A Landau-level droplet of eight spin-polarized fermions at L = 75 with second-level Coulomb repulsion: bounds from smaller clusters

Eight spin-polarized fermions in the plane are restricted to one Landau level, with orbitals of angular momentum 0, 1, 2, … and total angular momentum L = 75, which leaves 22,122 states. A pair of relative angular momentum m (odd) has the energy V_m = [(2m − 1)!!/(2m)!!] (8m − 3)(8m − 11)/[16(2m − 1)(2m − 3)], which is 1/r in the n = 1 level, scaled. Bound the least interaction energy E.

Bounds are rounded outwards (lower ones down, upper ones up), the certificate's constant down, and the first term of each S(x) up. Gaps come from the printed numbers.

The energy is Σ V_m n_m, where n_m ≥ 0 is the mean number of pairs with that m, so conditions on the n_m bound it from below. The m of the 28 pairs sum to 8/2 times the part of L that isn't in the centre of mass, so Σ m n_m ≤ 8·75/2 = 300, a mean m ≤ 75/7. The optimum, on the convex hull of V_m, is n₉ = 4 and n₁₁ = 24, with V₉ ≈ 0.1913 and V₁₁ ≈ 0.1724, so E ≥ 4·0.1913 + 24·0.1724 → 4.90.

The guiding-centre structure factor at wave number √x is a mean square. Averaged over directions, that says S(x) = 4 exp(x/2) + Σ n_m L_m(x) ≥ 0, with Laguerre's L_m. With the first term rounded up, that optimum has S(0.3) ≈ 4.65 + 4·(−0.418) + 24·(−0.465) ≈ −8.2. Imposing it at 19 points up to x = 5 gives 5.86, at n₁ ≈ 0.495, n₅ ≈ 14.72, n₇ ≈ 0.403, n₁₃ ≈ 4.63, n₂₁ ≈ 7.74 and n₂₃ ≈ 0.0149 (rounded afterwards). The rounded certificate is V_m ≥ 0.3517 − 0.0097 m + 0.138 L_m(0.3) + 0.0506 L_m(0.4) + 0.0284 L_m(1) + 0.0000566 L_m(5) for m = 1, 3, …, 75, so E ≥ 28·0.3517 − 0.0097·300 − 0.138·4.65 − 0.0506·4.89 − 0.0284·6.6 − 0.0000566·48.73 ≥ 5.85. The unrounded certificate, which isn't printed, proves the stronger 5.86.

Clusters give another bound. Let e_k(M) be the least energy of k particles with angular momentum M. Any k of the eight have the same energy per pair as the whole, and a mean internal M ≤ 75(k − 1)/7, so the lower convex hull of e_k over all M ≤ 75 bounds that energy. Only M near the mean are listed, but the hull also takes in the others, bounded by diagonalization or by the hull for k − 1.
k = 3, mean M ≤ 150/7: for M = 17 to 26, e₃ ≥ 0.6419, 0.5885, 0.5885, 0.5809, 0.5409, 0.5409, 0.5348, 0.5034, 0.5034, 0.4984. The hull rests on M = 21 and 24, so E ≥ (28/3)·[(6/7)·0.5409 + (1/7)·0.5034] ≥ 4.99.
k = 4, mean M ≤ 225/7: for M = 28 to 37, e₄ ≥ 1.2626, 1.2495, 1.1779, 1.1779, 1.1636, 1.1516, 1.0976, 1.0976, 1.0859, 1.0767. The hull rests on M = 30 and 34, so E ≥ (28/6)·[(13/28)·1.1779 + (15/28)·1.0976] ≥ 5.29.

From above, the best single configuration, in the orbitals 0, 6, 9, 10, 11, 12, 13, 14, has n₁, n₃, …, n₁₅ ≈ 2.90, 3.36, 4.15, 3.43, 1.94, 1.33, 1.43, 1.91 and, from all its unrounded n_m, E ≤ 6.46. Diagonalization gives 1.88, 2.87, 5.18, 3.28, 2.37, 1.94, 1.75, 1.73 and E ≤ 6.17.
bound | largest matrix | E ≥ | gap/6.17 | time
pairs | 1 | 4.90 | 21% | –
pairs and S(x) | 1 | 5.86 | 5.0% | 80 ms
k = 3 | 56 | 4.99 | 19% | 20 ms
k = 4 | 588 | 5.29 | 14% | 0.4 s

For L = 72 to 77, the best of these methods, rerun at each L, put E in [5.98, 6.30], [5.94, 6.25], [5.90, 6.21], [5.86, 6.17], [5.82, 6.11], [5.79, 6.07].